Blume–Emery–Griffiths model on the simple cubic lattice, with J₁, J₃, K₁ and D

The infinite simple cubic lattice consists of the integer points (x, y, z), with metric R² = x² + y² + z². Each site has a spin S = 0 or ±1, and H = Σ J SᵢSⱼ + Σ K Sᵢ²Sⱼ² + Σ D Sᵢ², counting each pair once, with couplings labelled by symmetry class.

class | R² | example | pairs per site
1 | 1 | (0,0,0) to (1,0,0) | 3
3 | 3 | (0,0,0) to (1,1,1) | 4

Bound the ground-state energy per site, E₀, for (J₁, J₃, K₁, D) = (4, −1, 3, 3), (5, −2, 1, 5), (−3, 1, 3, 5), (−5, 1, 3, −1), (4, −1, 2, −2) and (−4, 2, −3, −2).

With spatial averages Q = ⟨S²⟩, C = ⟨SᵢSⱼ⟩ and X = ⟨Sᵢ²Sⱼ²⟩, the energy per site is E = 3J₁C₁ + 4J₃C₃ + 3K₁X₁ + DQ. An inequality that holds in every state of a small cluster can be averaged over all the cluster's symmetry images. That makes it a linear constraint on these moments in any configuration, periodic or not. Below, a, b, c, … are the values on a cluster's sites, in order, and brackets give the classes of their pairs. Each step adds a constraint that the last optimum violates, and minimizes E again. The steps were picked from a wider search, with the final certificate known.

For (4, −1, 3, 3), E = 3Q + 12C₁ − 4C₃ + 9X₁. Term by term, E ≥ −16 at the moments (Q, C₁, C₃, X₁) = (0, −1, 1, 0).
On the pair a (0,0,0), b (1,1,1) [in class 3], the integer N = b−a has ⟨N⟩ = 0 and ⟨N²⟩ = 2Q − 2C₃, so N(N−1) ≥ 0 gives L₁ = Q − C₃ ≥ 0. It was −1 at the last optimum; now linear programming gives E ≥ −13 at (1, −1, 1, 0).
On (0,0,0), (1,0,0) [in class 1], ab + a²b² ≥ 0 in all 3² states, so L₂ = C₁ + X₁ ≥ 0. It was −1; now E ≥ −4 at (1, −1, 1, 1).
On the tetrahedron a (0,0,0), b (1,0,0), c (1,1,0), d (0,0,1), add these lines, whose means follow the arrows:
  3(c² + d²) + a² + b² → 8Q
  2(ab + ad + bc) → 6C₁
  −4cd → −4C₃
  −(a²d² + b²c²) → −2X₁
Over 3⁴ states the least sum is 0, so L₃ = 4Q + 3C₁ − 2C₃ − X₁ ≥ 0. It was −2; now E ≥ −5/2 at (1, −1/2, 1, 1/2).
On the sites of L₂, −a² − b² + a²b² ≥ −1 in all 3² states, so L₄ = 1 − 2Q + X₁ ≥ 0. It was −1/2; now E ≥ −5/3 at (2/3, −1/3, 2/3, 1/3).
On a (0,0,0), b (1,0,0), c (0,1,0), d (0,0,1), e (1,1,1), add:
  6a² + b² + c² + d² + e² → 10Q
  5(ab + ac + ad) → 15C₁
  −5ae → −5C₃
  2(bc + bd + cd) − 2(be + ce + de) → 0, in a further class 2, with R² = 2
Over 3⁵ states the least sum is 0, so L₅ = 2Q + 3C₁ − C₃ ≥ 0. It was −1/3; now E ≥ −6/5 at (3/5, −1/5, 3/5, 1/5).
On the tetrahedron a (0,0,0), b (1,0,0), c (1,1,0), d (0,0,1) [ab, ad, bc in class 1; cd in 3], −a² − b² − cd + a²b² + a²d² + b²c² ≥ −1 in all 3⁴ states, so L₆ = 1 − 2Q − C₃ + 3X₁ ≥ 0. It was −1/5; now E ≥ −1 at (1/2, −1/6, 1/2, 1/6).
The certificate is E + 1 = L₁ + 6L₂ + 2L₅ + L₆, in which no term is negative. From above, a search of periodic cells suggests S = −1 at (0,0,0); S = +1 at (0,0,1); otherwise S = 0, with periods (1,1,1), (1,−1,1), (−1,1,1) (4-site cell). Per cell SᵢSⱼ sums to −2 over 12 and 8 over 16 pairs, which matches the optimum, so E₀ = −1.
Relative to the ordering energy (a uniformly random configuration’s energy minus this one’s), 6 + 1 = 7, the gap went 214%, 171%, 43%, 21%, 9.5%, 2.9%, 0, and dropping one constraint reopens it to 3.6% (L₁), 21% (L₂), 9.5% (L₅) or 2.9% (L₆). For general couplings the multipliers are 2K₁ + D − 2J₁ on L₁, (12J₃ + 9K₁ + 3D − 3J₁)/2 on L₂, (3J₁ − 4J₃ − 3K₁ − D)/2 on L₅ and (J₁ − 4J₃ − K₁ − D)/2 on L₆. Varying K₁ alone, the proof holds for 5/2 ≤ K₁ ≤ 13/3.

For (5, −2, 1, 5), E = 5Q + 15C₁ − 8C₃ + 3X₁. With L₁ to L₆, E ≥ −5 at (1, −1/3, 1, 1).
The certificate is E + 5 = L₁ + 3L₄ + 5L₅ + 2(1 − C₃). Take S = −1 where y + z ≡ 0 mod 2; otherwise S = +1 (2-site cell). Per cell SᵢSⱼ sums to −2 over 6 and 8 over 8 pairs, which matches the optimum, so E₀ = −5.
Relative to the ordering energy, 14/3 + 5 = 29/3, dropping one constraint reopens the gap to 2.6% (L₁), 10% (L₄) or 21% (L₅). For general couplings the multipliers are 6K₁ + D − 2J₁ on L₁, 3K₁ on L₄, J₁ on L₅ and J₁ − 4J₃ − 6K₁ − D on (1 − C₃). Varying J₃ alone, the proof holds for J₃ ≤ −3/2.

For (−3, 1, 3, 5), E = 5Q − 9C₁ + 4C₃ + 9X₁. With L₁ to L₆, E ≥ −13 at (0, 1, −1, 0).
On the sites of L₂, (a−b)(a−b−1) ≥ 0 gives L₇ = Q − C₁ ≥ 0. It was −1; now E ≥ −6 at (1/2, 1/2, −1, 0).
On the sites of L₂, −ab + a²b² ≥ 0 in all 3² states, so L₈ = −C₁ + X₁ ≥ 0. It was −1/2; now E ≥ −4 at (0, 0, −1, 0).
On the sites of L₁, a² + b² + 2ab ≥ 0 in all 3² states, so L₉ = Q + C₃ ≥ 0. It was −1; now E ≥ 0 at (0, 0, 0, 0).
The certificate is E = L₇ + 8L₈ + 4L₉ + X₁. Take S = 0 everywhere. Per cell SᵢSⱼ sums to 0 over 3 and 0 over 4 pairs, which matches the optimum, so E₀ = 0.
Relative to the ordering energy, 22/3, the gap went 177%, 82%, 55%, 0, and dropping one constraint reopens it to 55% (L₈) or 55% (L₉). Dropping just L₇ costs nothing. As Q = L₇ − L₈ + X₁, and Q ≥ 0 always, any configuration within ε of E₀ has 0 ≤ Q ≤ ε.

For (−5, 1, 3, −1), E = −Q − 15C₁ + 4C₃ + 9X₁. With L₁ to L₉, E ≥ −11 at (1, 1, −1, 1).
On the tetrahedron a (0,0,0), b (1,0,0), c (0,1,0), d (1,1,1) [ab, ac in 1; bc, bd, cd in 2; ad in 3], N = 3a−2b−2c+d has ⟨N⟩ = 0 and ⟨N²⟩ = 18Q − 24C₁ + 6C₃, so N(N−1) ≥ 0 gives L₁₀ = 3Q − 4C₁ + C₃ ≥ 0. It was −2; now E ≥ −16/3 at (2/3, 1/3, −2/3, 1/3).
On a (0,0,0), b (1,0,0), c (0,1,0), d (0,0,1), e (1,1,1) [ab, ac, ad in 1; bc, bd, be, cd, ce, de in 2; ae in 3], N = 2a−b−c−d+e has ⟨N⟩ = 0 and ⟨N²⟩ = 8Q − 12C₁ + 4C₃, so N(N−1) ≥ 0 gives L₁₁ = 2Q − 3C₁ + C₃ ≥ 0. It was −1/3; now E ≥ −21/5 at (3/5, 1/5, −3/5, 1/5).
On the sites of L₆, −a² − b² + cd + a²b² + a²d² + b²c² ≥ −1 in all 3⁴ states, so L₁₂ = 1 − 2Q + C₃ + 3X₁ ≥ 0. It was −1/5; now E ≥ −33/8 at (5/8, 1/4, −1/2, 1/4).
On the cube a (0,0,0), b (1,0,0), c (0,1,0), d (1,1,0), e (0,0,1), f (1,0,1), g (0,1,1), k (1,1,1), add:
  −2(a² + b² + c² + d² + e² + f² + g² + k²) → −16Q
  −3(ab + ac + ae + bd + bf + cd + cg + dk + ef + eg + fk + gk) → −36C₁
  3(ak + bg + cf + de) → 12C₃
  2(a²b² + a²c² + a²e² + b²d² + b²f² + c²d² + c²g² + d²k² + e²f² + e²g² + f²k² + g²k²) → 24X₁
Over 3⁸ states the least sum is −16, so L₁₃ = 4 − 4Q − 9C₁ + 3C₃ + 6X₁ ≥ 0. It was −3/4; now E ≥ −7/2 at (1/2, 1/6, −1/2, 1/6).
The certificate is E + 7/2 = (15/4)L₈ + (1/4)L₉ + (9/8)L₁₁ + (7/8)L₁₃. Take S = −1 at (0,0,0); S = +1 at (0,1,1); otherwise S = 0, with periods (1,0,0), (0,2,0), (0,0,2) (4-site cell). Per cell SᵢSⱼ sums to 2 over 12 and −8 over 16 pairs, which matches the optimum, so E₀ = −7/2.
Relative to the ordering energy, 10/3 + 7/2 = 41/6, the gap went 110%, 27%, 10%, 9.1%, 0, and dropping one constraint reopens it to 16% (L₈), 3.9% (L₁₁) or 9.1% (L₁₃). Dropping just L₉ costs nothing. The simpler choice of S = −1 everywhere has moments (1, 1, 1, 1), so the certificate's nonzero term is L₉ = 2, and it lies (1/4)·2 = 1/2 above the lower bound.

For (4, −1, 2, −2), E = −2Q + 12C₁ − 4C₃ + 6X₁. With L₁ to L₁₃, E ≥ −19/4 at (5/8, −1/4, 1/2, 1/4).
On a (0,0,0), b (1,0,0), c (0,1,0), d (1,1,0), e (0,0,1), add:
  4d² − 2a² → 2Q
  4(bd + cd) + ab + ac − ae → 9C₁
  −4de → −4C₃
  a²b² + a²c² + a²e² → 3X₁
  2(ad + bc) − 2(be + ce) → 0, in class 2
Over 3⁵ states the least sum is −2, so L₁₄ = 2 + 2Q + 9C₁ − 4C₃ + 3X₁ ≥ 0. It was −1/4; now E ≥ −14/3 at (2/3, −1/3, 1/3, 1/3).
On the sites of L₁₃, add:
  −2(a² + b² + c² + d² + e² + f² + g² + k²) → −16Q
  3(ab + ac + ae + bd + bf + cd + cg + dk + ef + eg + fk + gk) → 36C₁
  −3(ak + bg + cf + de) → −12C₃
  2(a²b² + a²c² + a²e² + b²d² + b²f² + c²d² + c²g² + d²k² + e²f² + e²g² + f²k² + g²k²) → 24X₁
Over 3⁸ states the least sum is −16, so L₁₅ = 4 − 4Q + 9C₁ − 3C₃ + 6X₁ ≥ 0. It was −2/3; now E ≥ −4 at (1, −1, −1, 1).
The certificate is E + 4 = L₅ + L₁₅. Take S = −1 where x + y + z ≡ 0 mod 2; otherwise S = +1 (2-site cell). Per cell SᵢSⱼ sums to −6 over 6 and −8 over 8 pairs, which matches the optimum, so E₀ = −4.
Relative to the ordering energy, 4/3 + 4 = 16/3, the gap went 14%, 13%, 0, and dropping one constraint reopens it to 17% (L₅) or 13% (L₁₅). The simpler choice of S = 0 everywhere has moments (0, 0, 0, 0), so the certificate's nonzero term is L₁₅ = 4, and it lies 4 above the lower bound.

For (−4, 2, −3, −2), E = −2Q − 12C₁ + 8C₃ − 9X₁. With L₁ to L₁₅, E ≥ −23 at (1, 1/3, −1, 1).
The certificate is E + 23 = 4L₁₁ + 10(1 − Q) + 4(1 + C₃) + 9(1 − X₁). Take S = −1 where z ≡ 0 mod 2; otherwise S = +1 (2-site cell). Per cell SᵢSⱼ sums to 2 over 6 and −8 over 8 pairs, which matches the optimum, so E₀ = −23.
As C₁ = 1/3 − (1/3)L₁₁ − (2/3)(1 − Q) + (1/3)(1 + C₃), any configuration within ε of E₀ has 1/3 − (1/12)ε ≤ C₁ ≤ 1/3 + (1/12)ε.

The searches whose results were kept took 0.3 s, with candidate clusters and inequalities already listed.